Stark shift of fluoroformic acid at 50 kV/cm

Treat fluoroformic acid (SMILES O=C(O)F), with the dihedral O–C–O–H near 0°, as a rigid rotor with principal axes a, b and c, ignoring nuclear spin and any torsion or inversion (whose tunnelling can average away a component of a real dipole). Its calculated dipole (B3LYP/def2-SVPD) is 1.55 D along the a axis and 1.64 D along the b axis. With no angular momentum about the field, a state is a function of the field's direction n = (x, y, z) in the frame (a, b, c). In GHz, with its rounded rotational constants, a coupling of 0.5034 per D·kV/cm and L = −i n×∇ on the unit sphere,

H = 12 L_x² + 11.4 L_y² + 5.84 L_z² − 39x − 41.3y.

Bound its lowest eigenvalue E, and how well 50 kV/cm orients the dipole. All claims are about this model, not about experiment.

Bounds, including derived ones and any figure marked "at least", are rounded outwards (lower ones down, upper ones up), and the field term's minimum is rounded down. Gaps and percentages come from the printed bounds.

The field term alone gives E ≥ −56.8040. To use the kinetic energy, take Barta's bound E ≥ min Hψ/ψ with ψ = exp(k·n). The linear part of this local energy is (17.24k_x − 39)x + (17.84k_y − 41.3)y, when k_z = 0, and the rest is −12(n×k)_x² − 11.4(n×k)_y² − 5.84(n×k)_z². Cancelling the linear part, with k ≈ (2.26, 2.32, 0), proves E ≥ −122.7, worse than before. The better choice k = (0.94, 1, 0) has

Hψ/ψ ≈ −22.794x − 23.46y − 5.84x² + 10.979xy − 5.16y² − 22.073z².

Add 22.08(x² + y² + z² − 1), which is zero, and complete the squares:

16.24(x + 0.338y − 0.7018)² + 15.06(y − 0.5229)² + 0.00696z² − 34.198.

Done in exact fractions, this gives E ≥ −34.20.

From above, k = (1.2, 1.3, 0) has |⟨n⟩| = coth 2|k| − 1/(2|k|) = 0.719074, with |k| = 1.76918, and energy (0.719074/1.76918)(8.62·1.2² + 8.92·1.3² − 39·1.2 − 41.3·1.3). Hence E ≤ −29.67.

For a convergent ladder, keep the spherical harmonics up to J, and within the rest replace the field term by its minimum, about −56.8040. That lowers H and leaves only shell J + 1 coupled; higher shells lie above 5.84(J + 2)(J + 3) − 56.8040. At J = 0 the coupled levels solve E = −39²/[3(−39.56 − E)] − 41.3²/[3(−38.96 − E)], the rest of shell 1 lies at −33.40, and the bound is the least of all these.

J | lower | Ritz (upper) | gap/|E| | time
0 | −58 | 0 | 194% | 6 ms
1 | −38 | −25 | 43% | 4 ms
2 | −30.28 | −29.50 | 2.6% | 4 ms
3 | −29.922 | −29.898 | 0.080% | 5 ms
4 | −29.91426 | −29.91388 | 0.0013% | 7 ms
5 | −29.914170 | −29.914165 | 1.7×10⁻⁵% | 10 ms
6 | −29.914169 | −29.914168 | 3.3×10⁻⁶% | 9 ms

So the exponentials miss E by 14% from below and 0.82% from above, and the ladder passes them at J = 2 and J = 3. Second-order perturbation theory, −(39²/17.24 + 41.3²/17.84)/3 = −61.3, is too low by at least 31. Harmonic libration about the field, with quanta 25.76 and 36.49, gives half their sum less 56.8040, or −25.68, too high by at least 4.2. Taken alone, the dipole along a gives [−17.687, −17.686] and the dipole along b gives [−18.942, −18.941]; their sum is too low by at least 6.7.

E is concave in the field, and its slope against the relative field is −√(39² + 41.3²)⟨cos⟩, for the angle between dipole and field. At 49.5 and 50.5 kV/cm it is at least −29.50439 and −30.32478, against at most −29.91416 midway. So (−29.50439 + 29.91416)/0.01 ≤ √(39² + 41.3²)⟨cos⟩ ≤ (−29.91416 + 30.32478)/0.01, and for fluoroformic acid ⟨cos⟩ lies in [0.7213, 0.7229]. The last Ritz state has ⟨n⟩ = (0.5, 0.521, 0), uncertified, for a dipole along (0.687, 0.727, 0). The next eigenvalue of this H, 17.24 above E without a field, lies in [0.3521384, 0.3521391] by the last row's matrices, which is 30.2663 to 30.2664 above it.

Gaps and ratios use the printed bounds unless stated. Intermediate decimals and uncertified values are each rounded from full precision. The comparisons with E use the table's best bounds, which are tighter than the worked exponentials'.